Fermions at fillings 3/8, 3/7 and 2/3 of the lowest Landau level, with V₁ = 1, V₃ = 0.1, V₅ = 0.3 and V₇ = 0.2

Spin-polarized fermions on the infinite plane are confined to the lowest Landau level, with ν particles per flux quantum. A pair with relative angular momentum m costs Vₘ, with V₁ = 1, V₃ = 0.1, V₅ = 0.3 and V₇ = 0.2, and all others zero. We bound e, the least energy per particle, in this projected model.

Bounds are rounded outwards: lower ones down, and upper ones (the trial states' energies) up. Gaps and percentages come from the printed numbers.

The guiding centres Rⱼ have a structure factor s = ⟨|Σⱼ exp(ik·Rⱼ)|²⟩/N ≥ 0, averaged over angles and without the mean density's peak. Write x = k² and [f] = ∫s f exp(−x/2) dx. A particle has on average aₘ = 2ν − 2(−1)ᵐ + [Lₘ] ≥ 0 partners of relative angular momentum m, with Laguerre's Lₘ(x). The statistics make aₘ = 0 for even m. Pairs of holes can't be negative in number either, so aₘ ≥ 8 − 4/ν for odd m. With U = L₁ + 0.1L₃ + 0.3L₅ + 0.2L₇ = 8/5 − (21/5)x + (15/4)x² − (101/60)x³ + (17/48)x⁴ − (3/80)x⁵ + (7/3600)x⁶ − (1/25200)x⁷, e = ½ΣVₘaₘ = 1.6ν + 1.6 + [U]/2. Since s ≥ 0, any W ≤ U has [W] ≤ [U]. A certificate is a W whose moment the constraints bound from below. Interval arithmetic proves each inequality for all x > 0.

Those are the pair constraints. For three-fermion operators O, ⟨O†O + OO†⟩ ≥ 0 gives matrix conditions on the same unknowns. T2 is for a pair with odd m and a hole with angular momentum j about it, up to some m + j. Its diagonal is aₘ/4 + [ψ] ≥ 1, where ψ = 2(i!/(i + l)!) xˡ Lᵢ⁽ˡ⁾(x)² exp(−x/2), i = min(m, j) and l = |m − j|. T1 is for three particles, up to some total angular momentum, and starts with 3a₁ + a₃ ≥ 16 − 16/(3ν).

ν = 3/8.
W = −0.297L₀ + 0.798L₁ − 0.155L₂ − 0.07L₄ + 0.253L₅ − 0.032L₆ + 0.182L₇ − 0.007L₈ + 0.001L₁₀ + 0.001L₁₁ = 0.674 − 2.52x + 5.201x²/2 − 7.873x³/6 + 7.135x⁴/24 − 4.205x⁵/120 + 1.718x⁶/720 − 0.576x⁷/5040 + 0.203x⁸/40320 − 0.065x⁹/362880 + 0.012x¹⁰/3628800 − 0.001x¹¹/39916800 ≤ U

x | 0.5 | 1 | 1.7 | 4.6 | 7 | 11.9 | 15
U | 0.248 | −0.215 | −0.502 | −4.186 | −5.260 | −19.85 | −77.47
W | −0.082 | −0.293 | −0.503 | −4.191 | −5.478 | −20.02 | −79.85

So [W] = −3.588 − 1.348ν + 0.798a₁ + 0.253a₅ + 0.182a₇ + 0.001a₁₁, and e ≥ 2.2 − 2.04675 = 0.15325.

ν = 3/7. Use T2 for m = 1 and j = 5, with ψ = (1/60)x⁴(5 − x)² exp(−x/2). The optimum with pair constraints alone violates it, with a₁/4 + [ψ] = 0.570.
W = −1.382L₀ + 0.40075L₁ − 0.685L₂ − 0.328L₄ − 0.128L₆ + 0.2L₇ + 0.531ψ = −1.92225 + 1.64925x − 0.373x²/2 − 3.128x³/6 + 4.752x⁴/24 − 3.432x⁵/120 + 1.272x⁶/720 − 0.2x⁷/5040 + 0.531ψ ≤ U

x | 0.5 | 1 | 2.6 | 5.3 | 7 | 10 | 18.3
U | 0.248 | −0.215 | −1.258 | −4.865 | −5.260 | −9.448 | −624
W | −1.189 | −0.724 | −1.259 | −4.867 | −5.883 | −20.66 | −624

So [W] = −5.7165 + 3.8445ν + 0.268a₁ + 0.2a₇ + 0.531(a₁/4 + [ψ] − 1), and e ≥ 16/7 − 14241/7000 = 1759/7000.

ν = 2/3.
W = −0.4L₀ + 0.75L₁ − 0.18L₂ − 0.07L₄ + 0.26L₅ − 0.02L₆ + 0.2L₇ = 0.54 − 2.69x + 5.9x²/2 − 8.92x³/6 + 7.93x⁴/24 − 4.34x⁵/120 + 1.38x⁶/720 − 0.2x⁷/5040 ≤ U

x | 0.5 | 1 | 2.1 | 4 | 6 | 10 | 16.2
U | 0.248 | −0.215 | −0.756 | −3.352 | −5.189 | −9.448 | −160
W | −0.234 | −0.391 | −0.761 | −3.414 | −5.217 | −10.69 | −161

So [W] = −2.06 + 0.75(a₁ − 2) + 0.26(a₅ − 2) + 0.2(a₇ − 2), and e ≥ 8/3 − 1.03 = 491/300.

Upper bounds come from Hartree–Fock states. Uniform occupation gives 2νΣVₘ, and each density wave adds its direct energy less its exchange. Laughlin's 1/p state has aₘ = 0 for m < p, so its energy is at most the largest that the constraints then allow. Each crystal starts as named and is iterated towards self-consistency, which changes its pattern where marked. Five crystals that converged poorly are left out.

State | ν = 3/8 | ν = 3/7 | ν = 2/3
uniform occupation | 1.200 | 1.372 | 2.134
stripes | 0.774 (period 3.2) | 0.960 (period 3.2) | 1.921 (period 3.2)
triangular Wigner crystal | 0.774 | 0.919 | 1.938 (of holes)
triangular crystal of 2-particle bubbles | 0.982 | 1.161 | –
domains of Laughlin's 1/3 and 2/3 | 0.972 | 1.251 | 1.947
triangular crystal of 3-particle bubbles | – | 0.887 (relaxed to another pattern) | 2.073 (of holes)

Optimized lower bounds follow, first from the pair constraints up to a given m, and last with one group of them left out.

Constraints | ν = 3/8 | ν = 3/7 | ν = 2/3 | Time
m ≤ 7 | 0.126 | 0.191 | 1.640 | 0.03 s
m ≤ 11 | 0.156 | 0.206 | 1.659 | 0.05 s
m ≤ 15 | 0.157 | 0.207 | 1.659 | 0.08 s
m ≤ 19 | 0.159 | 0.209 | 1.661 | 0.08 s
pairs and T1 to 15 | 0.177 | 0.394 | 1.661 | 0.2 s
pairs and T2 to 4 | 0.159 | 0.209 | 1.661 | 0.1 s
pairs and T2 to 10 | 0.251 | 0.494 | 1.676 | 0.6 s
pairs and T1 to 15 and T2 to 16 | 0.308 | 0.553 | 1.688 | 1.4 s
m ≤ 19 without aₘ ≥ 0 | −0.262 | 0.034 | 1.661 | –
m ≤ 19 without hole pairs | – | – | 1.353 | –

With gaps relative to the best trial energy:
At ν = 3/8, 0.308 ≤ e ≤ 0.774 (60%); T1 and T2 close 24% of the gap that pairs leave.
At ν = 3/7, 0.553 ≤ e ≤ 0.887 (38%); T1 and T2 close 51% of the gap that pairs leave.
At ν = 2/3, 1.688 ≤ e ≤ 1.921 (12%); T1 and T2 close 10% of the gap that pairs leave.

The first amplitudes at the relaxations' optima are uncertified, and 0 means under 0.0005.

m | 1 | 3 | 5 | 7
ν = 3/8: aₘ with pair constraints | 0 | 3.20 | 0 | 0
with T1 and T2 | 0 | 3.11 | 0.91 | 0.17
in the best trial state | 0.46 | 1.80 | 2.13 | 1.34
ν = 3/7: aₘ with pair constraints | 0 | 4.19 | 0 | 0
with T1 and T2 | 0.30 | 3.21 | 1.26 | 0.53
in the best trial state | 0.86 | 2.36 | 1.38 | 1.30
ν = 2/3: aₘ with pair constraints | 2.00 | 3.22 | 2.00 | 2.00
with T1 and T2 | 2.00 | 3.40 | 2.13 | 2.00
in the best trial state | 2.29 | 2.93 | 2.55 | 2.49